Free energy of the two-species Widom–Rowlinson gas on a three-dimensional net with coordination 4 and 5

The infinite net has sites A, B, C and D in each cell (x,y,z). The bonds are A–B, A–B(1,0,0), A–D, A–D(0,−1,0), B–B(0,0,1), B–C, C–C(0,0,1), C–D, D–D(0,0,1) and their translates, where a bare letter means cell 0. Each site is empty (0, with n = 0) or holds a particle a or b (n = 1). cᵢⱼ is 1 for two particles of different species and otherwise 0. The Boltzmann weight has a factor (1 − cᵢⱼ) for each bond and (1/5)^nᵢ for each site. Z sums these weights on a box of N sites with free boundaries. Bound p = lim (ln Z)/N, which is −βf per site.

Bounds are rounded outwards (lower ones down, upper ones up), and the gaps between them come from the printed numbers.

Give the states 0, a, b independent probabilities (5/6, 1/6, 0) on every site, which breaks no exclusion. By Gibbs–Bogoliubov, p is at least any state's entropy plus its mean log weight, here 0.4506 + (1/6) ln(1/5), so p ≥ 0.1823.

Order the sites by z, then y, then x, then letter, and write the weight as a product of one factor W per site, which depends on that site and on a few earlier ones, its shield. Summing over the last site turns its W into a number R(shield), and so on backwards, so each site multiplies Z by between min R and max R. Moving a positive factor from some sites in one W to their translates in another leaves p unchanged, and can make R more even. Each site is numbered 0, and its shield 1, 2, … is the first k of its list, but always includes those before the semicolon, with which it interacts.
A: D(0,−1,0); D(0,0,−1), B(1,0,−1), A(−1,0,0), B(0,0,−1), C(0,0,−1), D(1,−1,0), C(1,0,−1)
B: A, A(−1,0,0), B(0,0,−1); C(0,0,−1), D(0,0,−1), D(0,−1,0), D(−1,0,0), B(−1,0,0)
C: B, C(0,0,−1); A, D(0,0,−1), B(0,1,−1), D(0,1,−1), B(1,1,−1), D(0,−1,0)
D: C, A, D(0,0,−1); D(0,1,−1), B(0,1,−1), B(1,1,−1), B, C(0,1,−1)
Shield states are listed up to permuting the species. States that break an exclusion within the shield cannot occur, and are left out.

With nothing moved, only the sites that interact with site 0 matter.
A: W = (1 − c₀₁) · (1/5)^n₀, so R(0) = 1 + 2×1/5 = 7/5, R(a) = 1 + 1/5 = 6/5.
B: W = (1 − c₀₁)(1 − c₀₂)(1 − c₀₃) · (1/5)^n₀, so R(000) = 1 + 2×1/5 = 7/5, R(0ab) = R(a0b) = R(aab) = R(ab0) = R(aba) = R(abb) = 1, and otherwise R = 6/5.
C: W = (1 − c₀₁)(1 − c₀₂) · (1/5)^n₀, so R(00) = 1 + 2×1/5 = 7/5, R(0a) = R(a0) = R(aa) = 1 + 1/5 = 6/5, R(ab) = 1.
D: W = (1 − c₀₁)(1 − c₀₂)(1 − c₀₃) · (1/5)^n₀, so R(000) = 1 + 2×1/5 = 7/5, R(0ab) = R(a0b) = R(aab) = R(ab0) = R(aba) = R(abb) = 1, and otherwise R = 6/5.
Hence 6/5 × 1 × 1 × 1 ≤ e^(4p) ≤ 7/5 × 7/5 × 7/5 × 7/5, and 0.045 ≤ p ≤ 0.337.

At k = 1, move factors from 1 of A to 0 of D; 2 of B to 0 of A; 3 of B to 0 of B; 1 of C to 0 of B; 1 of D to 0 of C and 3 of D to 0 of D.
A: W = (1 − c₀₁) · (1/5)^n₀ · (7/6)^n₁ · (12/13)^n₀, so R(0) = 1 + 2×12/65 = 89/65, R(a) = 7/6 + 14/65 = 539/390.
B: W = (1 − c₀₁)(1 − c₀₂)(1 − c₀₃) · (1/5)^n₀ · (13/12)^(−n₀ + n₂ + n₃) · (5/6)^n₀, so R(000) = 1 + 2×2/13 = 17/13, R(0aa) = R(aaa) = 169/144 + 13/72 = 65/48, R(0ab) = R(aab) = R(aba) = R(abb) = 169/144, R(a00) = 1 + 2/13 = 15/13, R(a0b) = R(ab0) = 13/12, and otherwise R = 5/4.
C: W = (1 − c₀₁)(1 − c₀₂) · (1/5)^n₀ · (6/5)^n₁ · (12/13)^n₀, so R(00) = 1 + 2×12/65 = 89/65, R(0a) = 1 + 12/65 = 77/65, R(a0) = R(aa) = 6/5 + 72/325 = 462/325, R(ab) = 6/5.
D: W = (1 − c₀₁)(1 − c₀₂)(1 − c₀₃) · (1/5)^n₀ · (6/7)^n₀ · (13/12)^(−n₀ + n₁ + n₃), so R(000) = 1 + 2×0.158 = 1.316, R(0a0) = 1 + 0.158 = 1.158, R(0ab) = R(ab0) = 1.083, R(a0a) = R(aaa) = 1.1736 + 0.1857 ≈ 1.359, R(a0b) = R(aab) = R(aba) = R(abb) = 1.174, and otherwise R = 1.255.
Hence, rounding outwards, 89/65 × 13/12 × 77/65 × 1.083 ≤ e^(4p) ≤ 539/390 × 65/48 × 462/325 × 1.360, and 0.160 ≤ p ≤ 0.322.

At k = 3, move factors from 1 of A to 0 of D; 2 of B to 0 of A; 3 of B to 0 of B; 1 of C to 0 of B; 1 of D to 0 of C; 2,3 of B to 0,3 of A and 2,3 of D to 0,2 of A.
A: W = (1 − c₀₁) · (1/5)^n₀ · (7/6)^(−c₀₂ + n₁) · (7/8)^(n₀ − n₀n₃), so R(000) = 27/20, R(0a0) = 1 + 7/40 + 3/20 = 53/40, R(0aa) = R(0ab) = 48/35, R(a00) = R(aa0) = 329/240, R(ab0) = 161/120, R(aba) = R(abb) = 41/30, and otherwise R = 7/5.
B: W = (1 − c₀₁)(1 − c₀₂)(1 − c₀₃) · (1/5)^n₀ · (8/7)^(−n₀ + n₂ − n₂n₃ + n₃) · (6/7)^n₀, so R(000) = 1 + 2×3/20 = 13/10, R(0ab) = R(a0b) = R(aab) = R(ab0) = R(aba) = R(abb) = 8/7, R(a00) = 1 + 3/20 = 23/20, and otherwise R = 46/35.
C: With the exclusion already obeyed on 1–3, W = (1 − c₀₁)(1 − c₀₂) · (1/5)^n₀ · (7/6)^(−n₀ + n₁), so R(000) = R(00a) = 1 + 2×6/35 = 47/35, R(0a0) = R(0aa) = R(0ab) = 1 + 6/35 = 41/35, R(ab0) = R(aba) = 7/6, and otherwise R = 41/30.
D: W = (1 − c₀₁)(1 − c₀₂)(1 − c₀₃) · (1/5)^n₀ · (6/7)^(−c₂₃ + n₀ − n₁), so R(000) = 1 + 2×6/35 = 47/35, R(00a) = R(0a0) = R(0aa) = 1 + 6/35 = 41/35, R(a00) = R(a0a) = R(aa0) = R(aaa) = 7/6 + 1/5 = 41/30, R(aab) = R(aba) = 49/36, and otherwise R = 7/6.
Hence 53/40 × 8/7 × 7/6 × 7/6 ≤ e^(4p) ≤ 7/5 × 46/35 × 41/30 × 41/30, and 0.180 ≤ p ≤ 0.309.

Next, arbitrary moved factors are optimized for each side separately, the lower one by a local search. The upper bound is then the Markov entropy decomposition, which replaces the entropy per site by that of a site given its shield. Gaps are relative to Δ ≈ 0.268, the midpoint of the best bounds.
k | shield states | p ≥ | p ≤ | gap/Δ | time
1 | 35 | 0.260 | 0.299 | 15% | 0.2 s
2 | 38 | 0.261 | 0.293 | 12% | 0.2 s
3 | 53 | 0.262 | 0.286 | 9.0% | 0.3 s
4 | 139 | 0.264 | 0.275 | 4.1% | 0.4 s
5 | 395 | 0.2654 | 0.2694 | 1.5% | 0.5 s
6 | 995 | 0.2667 | 0.2691 | 0.90% | 2 s
7 | 2,457 | 0.2672 | 0.2688 | 0.60% | 14 s
8 | 5,527 | 0.26780 | 0.26845 | 0.24% | 20 s

The Bethe approximation, 0.26781, is not excluded by the bounds. At k = 5, the upper bound is 0.337 with nothing moved, 0.2989 with one-site factors, 0.2698 with pairs and 0.2694 with triples, as with all factors.

The local distribution that attains the k = 8 upper bound has, uncertified, ⟨nᵢ⟩ = 0.196, against 0.167 in the product state. With the weight (1/5)^(nᵢ) changed to w^(nᵢ), w = 2/11 gives p ≤ 0.25022 and w = 11/50 gives p ≤ 0.28769. As p is convex in ln w, with slope ⟨nᵢ⟩, chords to p ≥ 0.26780 prove 0.184 ≤ ⟨nᵢ⟩ ≤ 0.209, averaged over sites. For the entropy s = p − ⟨nᵢ⟩ ln(1/5) that means 0.563 ≤ s ≤ 0.605, out of ln 3 = 1.099.